The saturation field of the spin-(1, 1, ½) XXZ branched chain

Each cell n ∈ ℤ has spins aₙ, bₙ and cₙ of lengths 1, 1 and ½ (ħ = 1), and

H = H₀ − h Sᶻ_total, with H₀ = Σₙ [aˣₙcˣₙ + aʸₙcʸₙ + cˣₙaˣₙ₊₁ + cʸₙaʸₙ₊₁ + 0.25 (aᶻₙcᶻₙ + cᶻₙaᶻₙ₊₁ + aᶻₙbᶻₙ) + aˣₙbˣₙ + aʸₙbʸₙ].

Bracket h_sat, the least h at which the polarized state is a ground state.

Upper bounds are rounded up.

The polarized state has ⟨H₀⟩ = 2 × 0.25 × 1/2 + 0.25 × 1 = 0.5 per cell. A magnon (one spin lowered by a step) of momentum k costs an eigenvalue of h + T, where the Hermitian matrix T has

T_aa = −0.5, T_bb = −0.25, T_cc = −0.5, T_ab = 1, T_ac = 0.5√2 (1 + e^(−ik)), T_bc = 0.

With u = cos k, det(h + T) = h³ − 1.25h² − uh − 1.5h + 0.25u + 0.6875. This is h³ − 1.25h² − 2.5h + 0.9375 at k = 0 and (h − 0.5)(h² − 0.75h − 0.875) at k = π. Over all k, the largest root in h occurs at k = 0. Below it a magnon lowers the energy, so h_sat ≥ h₁ ≈ 2.19453.

For each spin let ν = s − Sᶻ and β = S⁺/√(2s). Then, summing the quadratic form over sites, H = const + β†(h + T)β + V, with

V = Σₙ [0.25 [ν(aₙ)ν(cₙ) + ν(cₙ)ν(aₙ₊₁) + ν(aₙ)ν(bₙ)] + (h − 0.5) ν(aₙ)(ν(aₙ) − 1)/2 + (h − 0.25) ν(bₙ)(ν(bₙ) − 1)/2].

Every part is nonnegative at h₁, so h_sat = h₁ exactly.

For comparison, H is the sum of the translates of

K = aˣ₂cˣ₂ + aʸ₂cʸ₂ + cˣ₁aˣ₂ + cʸ₁aʸ₂ + (1/4) (aᶻ₂cᶻ₂ + cᶻ₁aᶻ₂ + aᶻ₂bᶻ₂) + aˣ₂bˣ₂ + aʸ₂bʸ₂ − h[aᶻ₂ + bᶻ₂ + (1/2) (cᶻ₁ + cᶻ₂)],

whose polarized state lies below all its states with 1, 2, 3 and 4 magnons beyond h ≈ 2.194531, 1.742, 1.284 and 0.891 respectively (no larger number needs more than the highest of these), so h_sat ≤ 2.19454.

With coupling g on aᶻₙcᶻₙ + cᶻₙaᶻₙ₊₁ + aᶻₙbᶻₙ, the cluster a₁…c₂ confirms each h₁ as h_sat to 0.00001:

g | h₁ | reached at
−0.25 | 1.2786 | k = 0
0.125 | 1.9623 | k = 0
0.375 | 2.4285 | k = 0
0.5 | 2.6640 | k = 0
0.75 | 3.1389 | k = 0
1 | (5 + √5)/2 ≈ 3.6180 | k = 0